How a Zeeman field on C2 polarizes the rest of diaminomaleonitrile

Diaminomaleonitrile, C₄H₄N₄, has the SMILES N#C/C(N)=C(/N)C#N, whose order numbers its heavy atoms. It is held planar, with these (y, z) in Å and their images under y → −y: N1 (−2.05, −2.34), C2 (−1.41, −1.37), C3 (−0.69, −0.14), N4 (−1.47, 1.00), H on N4 (−1.07, 1.93), H on N4 (−2.47, 0.93). Ĥ is the Coulomb Hamiltonian of 10 π electrons (46 more are frozen) in 8 orbitals: π₁² π₂² π₃² π₄² π₅² of Hartree–Fock (RHF) in cc-pVDZ, and the 3 virtual π combinations closest to the STO-3G space. Its rounded integrals define a finite-basis problem, not the continuum one. Energies are in Eh, with totals counted from E(RHF) = −371.569 Eh. The Fock levels are π₁ −0.604 (24% each on C3 and C5), π₂ −0.521 (20% each on N4 and N6), π₃ −0.477 (20% each on N1 and N8), π₄ −0.464 (23% each on N4 and N6), π₅ −0.304 (22% each on C3 and C5), π₆ 0.152 (23% each on C3 and C5), π₇ 0.339 (27% each on C2 and C7) and π₈ 0.437 (20% each on C3 and C5). Percentages are uncertified weights of orbitals on atoms and, below, of vectors in excitations i → a of the RHF determinant (only the largest are listed).

ψ is the lowest of 600 ¹A₁ states (in C₂v), with energy E₀. Let O_b be the π spin S_z on atom b, in Löwdin-orthogonalized projections of the valence STO-3G functions. Adding −εO_a to Ĥ, where a is C2, changes ⟨O_b⟩ by εR_b to first order. Bound R_b, first when b is C5. Bounds are rounded outwards. Widths are taken from the printed bounds; other table entries, intermediate steps and diagnostics use unrounded values.

As an exception, the self-response's ratio to the uncoupled one comes from the printed numbers. Its range is rounded outwards.

R_b = 2⟨f|K⁻¹|g⟩, where K = Ĥ − E₀, and f and g are O_aψ and O_bψ, both triplets. An untimed diagonalization, then verified, supplies ψ and the gap in K ⪰ Δ for each symmetry in which f has a part:
symmetry | states | lowest state | Δ | f consists of | ‖f‖ | ‖g‖ | ⟨f, g⟩
³A₁ | 744 | 33% π₄ → π₆ | 0.267 | 32% π₃ → π₇ and 17% π₂ → π₈ | 0.2827 | 0.1556 | −0.0055
³B₂ | 768 | 83% π₅ → π₆ | 0.153 | 25% π₂ → π₇ and 21% π₄ → π₇ | 0.2836 | 0.3644 | 0.0114

For any x and y, with residuals r = f − Kx and s = g − Ky, J = ⟨f, y⟩ + ⟨x, s⟩ is off by ⟨r|K⁻¹|s⟩. As ‖2K⁻¹ − 1/Δ‖ ≤ 1/Δ, R_b lies in 2J + (⟨r, s⟩ ± ‖r‖‖s‖)/Δ, summed over symmetries (Barnsley–Robinson). With x = y = 0 this is (−0.005507 ± 0.2827×0.1556)/0.267 + (0.01136 ± 0.2836×0.3644)/0.153 ≈ [−0.79, 0.90]. Taking x = f/ω, with f's mean excitation energy ω = 0.350 and 0.348, and y likewise, gives 0.0483 + (−0.001856 ± 0.1073×0.04552)/0.267 + (0.01664 ± 0.1111×0.2292)/0.153 ≈ [−0.04, 0.34]. Later rows make J stationary in larger spaces: the span of O_cψ over all atoms c, or excitations of the determinant. Widths are relative to the uncertified R_b = 0.141.
x and y | dimension | ms | 2J | centre shift | ± | R_b | relative width | R_a
x = y = 0 | 0 | 7 | 0 | 0.054 | 0.84 | [−0.79, 0.90] | 1200% | [0.00, 1.65]
x ∝ f, y ∝ g | 2 | 9 | 0.048 | 0.102 | 0.185 | [−0.04, 0.34] | 270% | [0.91, 1.17]
span of all O_cψ | 7 | 10 | 0.1414 | 0.0016 | 0.0419 | [0.101, 0.185] | 60% | [1.003, 1.061]
singles | 15 | 17 | 0.092 | 0.137 | 0.684 | [−0.46, 0.92] | 979% | [0.80, 1.92]
up to doubles | 150 | 17 | 0.083 | 0.151 | 0.659 | [−0.43, 0.90] | 943% | [0.81, 1.91]
up to triples | 600 | 22 | 0.139 | 0.0112 | 0.0492 | [0.101, 0.200] | 70% | [1.014, 1.086]
up to quadruples | 1170 | 38 | 0.1387 | 0.0128 | 0.0364 | [0.115, 0.188] | 52% | [1.015, 1.075]
up to quintuples | 1467 | 54 | 0.14067 | 0.000032 | 0.000064 | [0.14063, 0.14077] | 0.099% | [1.021413, 1.021441]

Pooling the symmetries, with one gap and total norms, would make the doubles' interval 1.3 times as wide. The 7 vectors made from the correlated ψ give an interval 16 times narrower than the 150 excitations of the determinant.

For all atoms, beside the uncertified sum over uncoupled RHF orbitals:
b | bonds from C2 | ⟨f, g⟩ | uncoupled | x ∝ f, y ∝ g | span of all O_cψ | up to quintuples | first of all the trial spaces to fix the sign
C2 | 0 | 0.1604 | 0.297 | [0.91, 1.17] | [1.003, 1.061] | [1.021413, 1.021441] | x ∝ f, y ∝ g
N1 | 1 | −0.1502 | −0.278 | [−1.17, −0.97] | [−1.103, −1.041] | [−1.062670, −1.062634] | x ∝ f, y ∝ g
C3 | 1 | −0.0169 | −0.015 | [−0.34, 0.04] | [−0.179, −0.094] | [−0.13459, −0.13445] | span of all O_cψ
N4 | 2 | −0.0006 | 0.001 | [−0.06, 0.06] | [−0.031, 0.006] | [−0.013370, −0.013316] | up to quadruples
C5 | 2 | 0.0059 | −0.001 | [−0.04, 0.34] | [0.101, 0.185] | [0.14063, 0.14077] | span of all O_cψ
N6 | 3 | 0.0008 | −0.003 | [−0.04, 0.07] | [0.009, 0.046] | [0.028400, 0.028454] | span of all O_cψ
C7 | 3 | −0.0005 | 8×10⁻⁵ | [−0.17, 0.09] | [−0.052, 0.006] | [−0.014575, −0.014548] | up to quintuples
N8 | 4 | 0.0012 | −0.001 | [−0.06, 0.14] | [0.011, 0.073] | [0.034500, 0.034536] | span of all O_cψ

Alternation of the sign with the number of bonds provably fails at N4 and N6. The uncoupled estimate has the wrong sign at C5 and N6. By the best bounds on R_a, the self-response is 3.43 to 3.44 times the uncoupled one.